Sums of squares for a spin-½ chain with XYY and ZX terms

Each site n ∈ ℤ has a spin ½, with Pauli matrices Xₙ, Yₙ, Zₙ, and

H = Σₙ [XₙYₙ₊₁Yₙ₊₂ + ZₙXₙ₊₁].

Bound the ground-state energy per site, e, by writing H as a constant plus squares.

Bounds are rounded outwards (lower ones down, upper ones up). Gaps come from the printed numbers.

Term by term, e ≥ −2. Anticommuting terms do better, with a term shared among its translates where that helps: (0.5Z₁X₂ + 0.5Z₂X₃)² = 0.5 and ((1/3)X₁Y₂Y₃ + (1/3)X₂Y₃Y₄ + (1/3)X₃Y₄Y₅)² = 1/3, so e ≥ −√0.5 − √(1/3) ≥ −1.285.

A square A†A has a nonnegative mean, and a Pauli string's lies in [−1, 1]. Write ≃ for equality once summed over translates.
A = 11 + 8Z₂X₃ + 9Z₃X₄ + X₁Y₂Y₃ − 3X₂Y₃Y₄ has A†A = 276 + 176Z₂X₃ + 198Z₃X₄ + 16X₁X₂Z₃ + 22X₁Y₂Y₃ − 54X₂X₃Z₄ − 66X₂Y₃Y₄ + 48Y₂Z₃Y₄ ≃ 276 + 374Z₁X₂ − 38X₁X₂Z₃ − 44X₁Y₂Y₃ + 48Y₁Z₂Y₃.
B = 11 + 3Z₃X₄ + 6X₁Y₂Y₃ + 4X₂Y₃Y₄ + 5X₃Y₄Y₅ has B†B = 207 + 66Z₃X₄ + 132X₁Y₂Y₃ + 24X₂X₃Z₄ + 88X₂Y₃Y₄ + 110X₃Y₄Y₅ − 30Y₃Z₄Y₅ ≃ 207 + 66Z₁X₂ + 24X₁X₂Z₃ + 330X₁Y₂Y₃ − 30Y₁Z₂Y₃.
The summand of H is then ≃ 0.00209 A†A + 0.00331 B†B − 1.26201 − 0.00012 Z₁X₂ − 0.00002 X₁X₂Z₃ − 0.00034 X₁Y₂Y₃ − 0.00102 Y₁Z₂Y₃, so e ≥ −1.26201 − 0.00012 − 0.00002 − 0.00034 − 0.00102 = −1.26351.

Matrix-product states of bond dimension χ give e ≤ −1.002 (χ = 2), −1.058 (χ = 4), −1.071 (χ = 8), −1.074 (χ = 16) and −1.075 (χ = 32). From its unrounded means, the best has ⟨A†A⟩ = 42 and ⟨B†B⟩ = 29.6. With their weights these contribute 0.088 + 0.098 = 0.186 to its excess of about 0.189 over −1.26351, and the leftover strings the rest. The best product state found has −0.538, which puts the correlation energy at about 0.537. Gaps to −1.075 below are fractions of that.

A semidefinite program finds the best squares built from all strings, of limited length, in a window of sites, with leftover terms of H bounded by their size:

most factors | most sites spanned | window | strings | e ≥ | gap | time
1 | 1 | 4 | 13 | −2 | 172% | 0.01 s
1 | 1 | 12 | 37 | −2 | 172% | 0.02 s
2 | 2 | 4 | 40 | −1.347 | 51% | 0.02 s
2 | 2 | 10 | 112 | −1.294 | 41% | 0.3 s
2 | 3 | 6 | 100 | −1.226 | 28% | 0.2 s
3 | 3 | 4 | 112 | −1.334 | 48% | 0.1 s
3 | 3 | 6 | 208 | −1.158 | 15% | 2 s
2 | 3 | 10 | 184 | −1.213 | 26% | 3 s

So −1.158 ≤ e ≤ −1.075. The lower bound comes from the row (3, 3, 6), by a separate certificate that is not printed. The row (2, 3, 6) falls from −1.226 to −1.271 when the squares may not use Yₙ anywhere, −1.266 without XₙYₙ₊₁, −1.245 without Xₙ, −1.243 without XₙXₙ₊₁, −1.240 without Zₙ, −1.234 without YₙZₙ₊₁, −1.232 without YₙXₙ₊₂ and −1.231 without XₙZₙ₊₁. Other strings, which it uses no more than these, were not tested.

uncertified mean | best row's optimum | trial state
XₙYₙ₊₁Yₙ₊₂ | −0.538 | −0.472
ZₙXₙ₊₁ | −0.620 | −0.604
XₙXₙ₊₁Zₙ₊₂ | 0.504 | 0.404
YₙZₙ₊₁Yₙ₊₂ | −0.317 | −0.283